Certifying the spin gap of a C₉H₇ anion with one square and one pentagon in the Pariser–Parr–Pople model

The neutral parent is C₉H₇, with the SMILES [CH2]C1=CC=C2C(=C)C=C12. Its nine carbons, numbered in that order, have one π orbital each, and the 10 bonds are 1–2–…–7, 8–9, 2–9, 5–9 and 6–8. The Hamiltonian is H = −t Σ hᵢⱼ + U Σ nᵢ↑nᵢ↓ + Σ Vᵢⱼ(nᵢ − 1)(nⱼ − 1), where hᵢⱼ = Σσ (c†ᵢσ cⱼσ + h.c.) hops along a bond. Here t = 2.4 eV and U = 8 eV. The geometry is idealized as flat, with bonds of 1.4 Å, regular rings and radial bonds from the rings. The last sum has each pair of atoms once. At r Å apart, Vᵢⱼ is the screened form U/(2√(1 + 0.6117r²)) rounded to 0.01 eV, which at the shortest distances gives 2.70 eV at 1.40 Å, 2.17 eV at 1.98 Å and 1.97 eV at 2.265 Å.

For 10 π electrons in this finite lattice model, E(S) is the lowest energy with total spin S. Which spin lies lowest, and by how much?

Bounds are rounded outwards (lower ones down, upper ones up). Gaps and ratios come from the rounded numbers.

The Hückel levels are −5.94963, −3.76678, −2.40000, −1.34686, 0, 1.02091, 2.40000, 4.38380 and 5.65856 eV, so 10 free electrons close a shell below a gap of 1.02091 eV. Atom by atom, the frontier orbitals are (0.50, 0, −0.50, 0, 0.50, 0, 0, −0.50, 0) at 0 eV and (0.51, −0.22, −0.02, 0.23, −0.07, 0.20, −0.47, 0.46, −0.40) at 1.02091 eV. The table has the first four of the five possible spins.

S | multiplets | free electrons | E(S) ≤ (Lanczos vector)
0 | 5,292 | −26.93 | −11.383
1 | 7,560 | −25.91 | −11.017
2 | 2,700 | −22.16 | −8.604
3 | 315 | −15.37 | −3.990

The trial states suggest Δ = E(1) − E(0) ≈ 0.366 eV, but a positive lower bound on Δ needs a lower bound on E(1) above −11.383 eV. We minimize ⟨H⟩ over moments for which ⟨A†B⟩ is a positive semidefinite matrix, and verify the dual solution in interval arithmetic. The sector enters as ⟨A†Z⟩ = 0 for Z = Σnᵢ − 10 and the total Sᶻ − S and S⁺, which annihilate a multiplet's top state. Rung 0 draws A and B from 1, cᵢσ, nᵢ, nᵢ↑nᵢ↓, cᵢ↑cᵢ↓ and the spins Sᵢ, and each later rung adds a family, all together with adjoints, spin-rotated images and i ↔ j.

rung | added | moments | seconds | E(0) ≥ | E(1) ≥ | Δ ≥ | Δ ≤
0 | – | 270 and 495 | 0.4 | −19.279 | −18.392 | −7.009 | 8.262
1 | nᵢ↓cᵢ↑ on the 9 atoms | 378 and 711 | 0.6 | −13.845 | −13.098 | −1.715 | 2.828
2 | c†ᵢσ cⱼσ′ and cᵢσ cⱼσ′ on the 10 bonds | 877 and 2053 | 7.6 | −13.192 | −12.350 | −0.967 | 2.175
3 | Sᶻᵢcⱼ↑ + S⁻ᵢcⱼ↓ on the 10 bonds | 1277 and 2853 | 17 | −12.385 | −11.790 | −0.407 | 1.368
4 | nᵢcⱼ↑ on the 10 bonds | 1926 and 4185 | 47 | −12.210 | −11.602 | −0.219 | 1.193

No rung proves Δ > 0: the last leaves 0.585 eV between the bounds on E(1), which is 1.6 times the expected gap. The differences of each rung's two lower bounds, 0.747, 0.842, 0.595 and 0.608 eV from rung 1 on, are only estimates. At rung 2, a rotation-invariant mixture with only ⟨S²⟩ ≥ 2 has 877 moments and gives E(1) ≥ −13.187 eV, a loss of 0.837 eV. Keeping Sᶻ = 1 but dropping the condition on S⁺ gives −12.363 eV, a loss of 0.013 eV.

Some uncertified moments at rung 4, beside the trial states', are:

moment | S = 0, optimum | S = 0, trial | S = 1, optimum | S = 1, trial
⟨Sᶻ₁⟩ | 0.000 | 0.000 | 0.318 | 0.357
⟨Sᶻ₂⟩ | 0.000 | 0.000 | −0.004 | −0.018
⟨Sᶻ₃⟩ | 0.000 | 0.000 | 0.111 | 0.121
⟨Sᶻ₄⟩ | 0.000 | 0.000 | 0.018 | −0.013
⟨Sᶻ₅⟩ | 0.000 | 0.000 | 0.114 | 0.127
⟨Sᶻ₆⟩ | 0.000 | 0.000 | −0.011 | −0.039
⟨Sᶻ₇⟩ | 0.000 | 0.000 | 0.141 | 0.108
⟨Sᶻ₈⟩ | 0.000 | 0.000 | 0.253 | 0.312
⟨h₁₂⟩ | 1.199 | 1.213 | 1.020 | 0.985
⟨h₂₃⟩ | 1.010 | 1.023 | 1.022 | 1.025
⟨h₂₉⟩ | 0.900 | 0.828 | 1.011 | 1.038
⟨h₃₄⟩ | 1.236 | 1.272 | 1.213 | 1.247
⟨h₄₅⟩ | 1.160 | 1.196 | 1.129 | 1.149
⟨h₅₆⟩ | 0.701 | 0.673 | 0.683 | 0.601
⟨h₅₉⟩ | 0.884 | 0.877 | 0.908 | 0.971
⟨h₆₇⟩ | 1.403 | 1.523 | 1.341 | 1.474
electrons per orbital at −1.34686 | 1.856 | 1.839 | 1.812 | 1.887
electrons per orbital at 0.00000 | 1.510 | 1.745 | 1.064 | 1.021
electrons per orbital at 1.02091 | 0.511 | 0.329 | 0.956 | 0.996
electrons per orbital at 2.40000 | 0.140 | 0.126 | 0.196 | 0.136

For the plain Hubbard model on the same graph, in units of t, the first rungs give these lower bounds on Δ.

model | E(0) ≤ | E(1) ≤ | difference | rung 1 | rung 2
Hubbard, U = 1t | −8.593 | −8.322 | 0.271 | 0.132 | 0.142
Hubbard, U = 2t | −6.308 | −6.130 | 0.178 | −0.233 | −0.191
Hubbard, U = 4t | −2.538 | −2.453 | 0.085 | −0.827 | −0.706